A moment bootstrap for the Hubbard model on the tetragonal lattice of chains at n = 7/8

Spin-½ electrons move on an infinite three-dimensional lattice. The bond vectors, in the lattice basis, are of two types:
  α (chains): (1,0,0), with t = 1
  β (between chains): (0,1,0), (0,0,1), with t = 0.3
Each site has six bonds.

  H = −Σ_bonds t T_ij + Σ_sites U d_i,

with T_ij = Σ_σ (c†_iσ c_jσ + h.c.), n_i = n_i↑ + n_i↓ and d_i = n_i↑ n_i↓. Here U = 3. There are n = 7/8 electrons per site, and e is the ground-state energy per site. Which families of operators raise the lower bound on e most?

Bounds on e are rounded outwards (lower ones down, upper ones up). Gaps and percentages come from the rounded bounds.

For any operators O_a, the matrix ⟨O_a† O_b⟩ is positive semidefinite. The expectation values (moments) of a ground state averaged over the symmetries of H obey this. So the least energy of all symmetric moments that do, and that have the given density, is a lower bound, which a sum of squares certifies. Sites are named by position, so 100 is the site at (1,0,0). The equation of motion
  [c↑(111), H] = −[c↑(011) + c↑(211)] − 0.3 [c↑(101) + c↑(110) + c↑(112) + c↑(121)] + 3 n↓(111) c↑(111)
suggests which O to try.

Positive density matrices on single bonds, kept throughout, give e ≥ −2.3026. At that optimum the amplitudes g = ⟨c†_i↑ c_j↑⟩ around a site have Σg² = 6 × 0.4276² ≈ 1.097, above Pauli's limit ⟨n↑⟩(1 − ⟨n↑⟩) = 0.438 × 0.562 ≈ 0.246. Operators are taken from windows: those of radius 0 and 1, counted in bonds, around the sites 000 001 100 101 200 201 300 301 hold 8 and 36 sites. Taking as O every c_i and c†_i in the largest window gives −1.2558. That optimum has Σg² = 2 × 0.2826² + 4 × 0.0969² ≈ 0.197. The site is empty, spin up, spin down or doubly occupied with probabilities 0.161, 0.4015, 0.4015 and 0.036, for which Cauchy–Schwarz allows 0.4015(√0.161 + √0.036)² ≈ 0.140, so no state has these moments. Adding b_iσ = (2n_i,−σ − 1)c_iσ gives −0.9927.

Upper bounds come from trial states. Uncorrelated sites, filled at random so as to minimize just the on-site terms, have energy 0. A Hartree–Fock state in a doubled cell (local spins up to 0.18, hardly any net spin) gives e ≤ −0.7442. Separate rods holding 2/3 of the bonds, in matrix-product states of bond dimension 120, give e ≤ −0.7297. A gap is the distance from a lower bound to −0.7442, relative to the energy 0.7442 gained over the uncorrelated sites.

Each round now tries every remaining family and keeps the best. One-site operators fill the window of radius 1, and the others that of radius 0, which has 10 bonds. Here a pair i, j is a bond; a triple i, j, k is any three connected sites; l is two bonds from i; ñ_i = n_i − 1; S is the spin. Adjoints and all spin components are included. The 4-site ρ is the density matrix of the sites 000 001 100 101. A ground state also has ⟨[H, O]⟩ = 0, which is tried for number-conserving O of low degree whose equation needs no new moments. Trials above a size limit were skipped. Each entry is the rise of the rounded lower bound, in percent of the distance 0.2485 from −0.9927 to the upper bound, and 0 stands for anything under 0.05.
family | new moments at first | round 1 | round 2 | round 3 | round 4 | round 5 | round 6
{n_i, n_i², S_i, c†_i c_j} | 223 | 0 | 0 | 0 | 0 | 0.1 | 0.2
{c_i c_i, c_i c_j} | 74 | 0 | 0 | 0 | 0 | 0 | 0
ñ_i c_j | 132 | 1.6 | 1.2 | 1.1 | 0.3 | kept | kept
S_i c_j | 156 | 6.6 | kept | kept | kept | kept | kept
c†_i c_j c_j | 132 | 0.7 | 0.8 | 0.8 | 0.2 | 0.4 | kept
S_i S_j | 28 | 0 | 0 | 0 | 0 | 0 | 0
ñ_i ñ_j | 12 | 0 | 0 | 0 | 0 | 0 | 0
{c†_i b_j, b†_i b_j} | 228 | 0 | 0 | 0 | 0 | 0 | 0
S_i b_j | 156 | 0.9 | 2.1 | 3.2 | kept | kept | kept
c†_i c_j c_k | 1117 | 0.4 | 2.3 | not tried | not tried | not tried | not tried
c_i c_l | 28 | 0 | 0 | 0 | 0 | 0 | 0
S_i c_l | 181 | 3.4 | 2.4 | kept | kept | kept | kept
4-site ρ | 275 | 0 | 0 | 0.2 | 0.2 | 0.2 | 0.3
⟨[H, O]⟩ = 0 | 0 | no equations | no equations | no equations | no equations | no equations | 0.4
Once S_i c_j is in, the gain from c†_i c_j c_k grows from 0.4% to 2.3%. Once S_i c_j is in, the gain from S_i b_j grows from 0.9% to 2.1%.

In the ladder each row adds to those above it. The last columns are some uncertified means at one optimum. Sums and limits use their unrounded values.
added | moments | largest matrix | seconds for this solve alone | lower bound | gap | d_i | T_ij on α | T_ij on β | S_i·S_j on α | S_i·S_j on β | Σg² | its Cauchy–Schwarz limit
bonds only | 18 | 4 | <0.1 | −2.3026 | 209% | 0.145 | 1.710 | 1.710 | −0.345 | −0.345 | 1.097 | 0.237
c_i | 45 | 36 | <0.1 | −1.2558 | 69% | 0.036 | 1.130 | 0.388 | −0.509 | −0.284 | 0.197 | 0.140
b_i | 99 | 72 | 0.2 | −0.9927 | 33% | 0.079 | 1.078 | 0.254 | −0.362 | −0.149 | 0.161 | 0.193
S_i c_j | 255 | 92 | 0.5 | −0.9764 | 31% | 0.089 | 1.078 | 0.276 | −0.229 | −0.013 | 0.164 | 0.202
S_i c_l | 483 | 112 | 1 | −0.9705 | 30% | 0.092 | 1.078 | 0.279 | −0.223 | −0.012 | 0.165 | 0.204
S_i b_j | 769 | 132 | 3 | −0.9626 | 29% | 0.095 | 1.076 | 0.286 | −0.226 | −0.014 | 0.165 | 0.207
ñ_i c_j | 1011 | 152 | 4 | −0.9619 | 29% | 0.095 | 1.077 | 0.286 | −0.225 | −0.013 | 0.165 | 0.207
c†_i c_j c_j | 1288 | 172 | 5 | −0.9608 | 29% | 0.096 | 1.076 | 0.286 | −0.224 | −0.014 | 0.165 | 0.207
⟨[H, O]⟩ = 0 | 1288 | 172 | 6 | −0.9597 | 29% | 0.097 | 1.081 | 0.285 | −0.221 | −0.014 | 0.166 | 0.209
A spin with six neighbours has Σ_j S_i·S_j ≥ −2. In the row 'c_i', a site holds a spin with probability 0.803, which allows −1.606, yet the sum is −2.155. The later rows respect this to 0.01.

From the bound −0.9597 after round 6, leaving out c_i costs 0.3831; b_i costs 0.1113; S_i c_j costs 0.0105; S_i c_l costs 0.0057; S_i b_j costs 0.0024; ñ_i c_j costs 0.0023; c†_i c_j c_j costs 0.0022; ⟨[H, O]⟩ = 0 costs 0.0011.

The gap 0.2155 of the best bound splits among the terms of H by the difference of their uncertified means:
term | coefficient per site | mean in the bound | in the best trial state | part of the gap
d_i | 3 | 0.09741 | 0.15810 | 0.182
T_ij on α bonds | −1 | 1.08103 | 1.10046 | −0.019
T_ij on β bonds | −0.6 | 0.28472 | 0.19687 | 0.053

Result: −0.9597 ≤ e ≤ −0.7442, a gap of 29%.